A ring of 26 squares around 1/4 of a flux quantum

· A B · · · ·
· C D E F G H
I J K L M N ·
O P ○ ○ ○ Q ·
R S T U V W X
· · Y · Z · ·

A flux f = 1/4 threads the hole ○, and the lettered unit squares are field-free, with Neumann walls. Bound the lowest eigenvalue λ₁ of the continuum magnetic Laplacian.

Bounds, including those on the difference between two levels, are rounded outwards (lower ones down, upper ones up). Gaps and that difference come from the printed bounds.

For an upper bound, let ψ have constant modulus, and let its phase change only across the strips from the hole to the outside: Q and U of length 1; EL, FM, OP, TY and VZ of length 2; BDK of length 3. They add like resistors, to Σ1/length = 29/6, so λ₁ ≤ (π/2)²/(26×29/6) ≤ 0.0197.

From below, split ψ into its means on the squares and a remainder, which costs at least π². That gives 1/λ₁ ≤ 1/a + 1/π², where a is the lowest level of the squares' graph Laplacian, with the phase π/2 on ST. Less 0.00957, that matrix has these Gaussian pivots:

square | neighbours | diagonal | pivot
A | B C | 1.99043 | 1.990
B | A D | 1.99043 | 1.488
C | A D J | 2.99043 | 2.318
D | B C E K | 3.99043 | 2.547
E | D F L | 2.99043 | 2.598
F | E G M | 2.99043 | 2.605
G | F H N | 2.99043 | 2.607
H | G | 0.99043 | 0.607
I | J O | 1.99043 | 1.990
J | C I K P | 3.99043 | 2.903
K | D J L | 2.99043 | 1.974
L | E K M | 2.99043 | 1.773
M | F L N | 2.99043 | 1.641
N | G M Q | 2.99043 | 1.281
O | I P R | 2.99043 | 2.343
P | J O S | 2.99043 | 1.704
Q | N W | 1.99043 | 1.173
R | O S | 1.99043 | 1.374
S | P R T | 2.99043 | 1.086
T | S U Y | 2.99043 | 2.070
U | T V | 1.99043 | 1.507
V | U W Z | 2.99043 | 2.327
W | Q V X | 2.99043 | 1.630
X | W | 0.99043 | 0.377
Y | T | 0.99043 | 0.248
Z | V | 0.99043 | 5.0×10⁻⁵

All 26 are positive, so a > 0.00957 and λ₁ ≥ 0.00956. On Crouzeix–Raviart triangles of diameter h:

h | edges | Liu's bound | linear Ritz | gap/Ritz | time
1 | 175 | 0.0102 | 0.0129 | 21% | 40 ms
1/2 | 662 | 0.0109 | 0.0120 | 9.2% | 60 ms
1/4 | 2572 | 0.01123 | 0.01167 | 3.8% | 90 ms
1/8 | 10136 | 0.01136 | 0.01154 | 1.6% | 0.5 s

Given Liu's bound on a higher level, Lehmann–Goerisch with quartic elements encloses two.

f | graph bound | given | λ₁ | λ₂ | strips' bound
1/12 | 0.00107 | λ₃ ≥ 0.21 | 0.001300 to 0.001301 | 0.1569 to 0.1570 | π²/4524 ≤ 0.00219
1/6 | 0.00431 | λ₃ ≥ 0.237 | 0.005162 to 0.005163 | 0.1333 to 0.1334 | π²/1131 ≤ 0.00873
1/4 | 0.00956 | λ₃ ≥ 0.265 | 0.01144 to 0.01145 | 0.1110 to 0.1111 | 3π²/1508 ≤ 0.0197
1/3 | 0.0164 | λ₃ ≥ 0.292 | 0.01978 to 0.01979 | 0.09109 to 0.09111 | 4π²/1131 ≤ 0.0350
5/12 | 0.0239 | λ₃ ≥ 0.317 | 0.02893 to 0.02894 | 0.07488 to 0.07489 | 25π²/4524 ≤ 0.0546
1/2 | 0.0281 | λ₃ ≥ 0.331 | 0.03408 to 0.03409 | 0.06737 to 0.06738 | 3π²/377 ≤ 0.0786

At f = 1/2 they avoid crossing by 0.0332 to 0.0333, and the lower quartic state has these probabilities, in percent and uncertified:

   ·  6.6  6.5    ·    ·    ·    ·
   ·  6.2  6.2  5.8  5.1  4.7  4.8
 5.3  5.5  5.8  5.6  4.7  3.7    ·
 4.7  4.4    ○    ○    ○  1.8    ·
 4.1  3.3  1.6  0.3  0.1  0.7  0.9
   ·    ·  1.6    · <0.1    ·    ·